Bazley's bounds for two particles on a 3-sphere, with van der Waals repulsion

Two spin-½ fermions on the surface of a 3-sphere in ℝ⁴ have H = −½(∇₁² + ∇₂²) + V, with V = 30/r⁶ along the chord r, for unit radius. E is the lowest level of symmetry ¹Fᵉ, whose states are functions of r times (ζ₁z₂ − ζ₂z₁)(ζ₁² − ζ₂²), with ζ = x + iy.

Bounds are rounded outwards (lower ones down, upper ones up); a tiny safety margin can shift even round values. Gaps come from the printed numbers.

Write the state as f(r) times the free state with orbital momenta 1 and 3. On f, H = 9 + K + V, and means ⟨…⟩ have the weight r⁶(4 − r²)^(5/2) on [0, 2]. Here Krᵏ = ¼k(k + 12) rᵏ − k(k + 5) rᵏ⁻², so Kr² = −14 + 7r². ⟨Krᵏ⟩ = 0 gives ⟨r⁻⁶⟩ = 1, ⟨r⁻⁴⟩ = 1/2, ⟨r⁻²⟩ = 3/5, ⟨r²⟩ = 2, ⟨r⁴⟩ = 9/2, ⟨r⁶⟩ = 11, ⟨r⁸⟩ = 143/5 and ⟨r¹⁰⟩ = 78.

K has eigenfunctions f₀ = 1 and f₁ = 1 − (1/2)r², at 0 and 7, and ⟨f₁²⟩ = ⟨1 − r² + (1/4)r⁴⟩ = 1 − 2 + 9/8 = 1/8. If P projects on the first n, Schwarz's inequality gives Bazley's V ≥ P(PV⁻¹P)⁻¹P. K plus this smaller operator is an n × n matrix with all other levels untouched, so its levels are lower bounds. V⁻¹ = r⁶/30 needs
⟨f₀|r⁶|f₀⟩ = ⟨r⁶⟩ = 11
⟨f₀|r⁶|f₁⟩ = ⟨r⁶ − (1/2)r⁸⟩ = 11 − 143/10 = −33/10
⟨f₁|r⁶|f₁⟩ = ⟨r⁶ − r⁸ + (1/4)r¹⁰⟩ = 11 − 143/5 + 39/2 = 19/10.
Normalized, V⁻¹ ≈ [[0.3667, −0.3111], [−0.3111, 0.5067]], which is inverted before rounding.
n = 1 gives the level 30/11 ≈ 2.727 < 7, so E − 9 ≥ 2.727.
For n = 2, inverting and adding K gives [[5.6943, 3.4967], [3.4967, 11.1209]], with lowest eigenvalue 8.4076 − √(2.7133² + 3.4967²) ≈ 3.982 < 16, so E − 9 ≥ 3.981.

From above, ⟨1/r⁶ − (1/2)/r⁴⟩ = 1 − 1/4 = 3/4 and ⟨1/r⁶ − 1/r⁴ + (1/4)/r²⟩ = 1 − 1/2 + 3/20 = 13/20 give the Ritz matrix [[30.000, 63.640], [63.640, 163.000]], with lowest eigenvalue 96.5 − √(66.5² + 63.640²) ≈ 4.455. Here are the bounds on E − 9, with gaps relative to V's shift of this level, about 4.03.
n | lower | upper | gap
1 | 2.727 | 30.001 | 677%
2 | 3.981 | 4.456 | 12%
4 | 4.012 | 4.046 | 0.84%
8 | 4.03030 | 4.03085 | 0.014%
16 | 4.0305602 | 4.0305617 | 3.7×10⁻⁵%
32 | 4.03056050094 | 4.03056050100 | 1.5×10⁻⁹%
Altogether 13.03056050094 ≤ E ≤ 13.03056050100.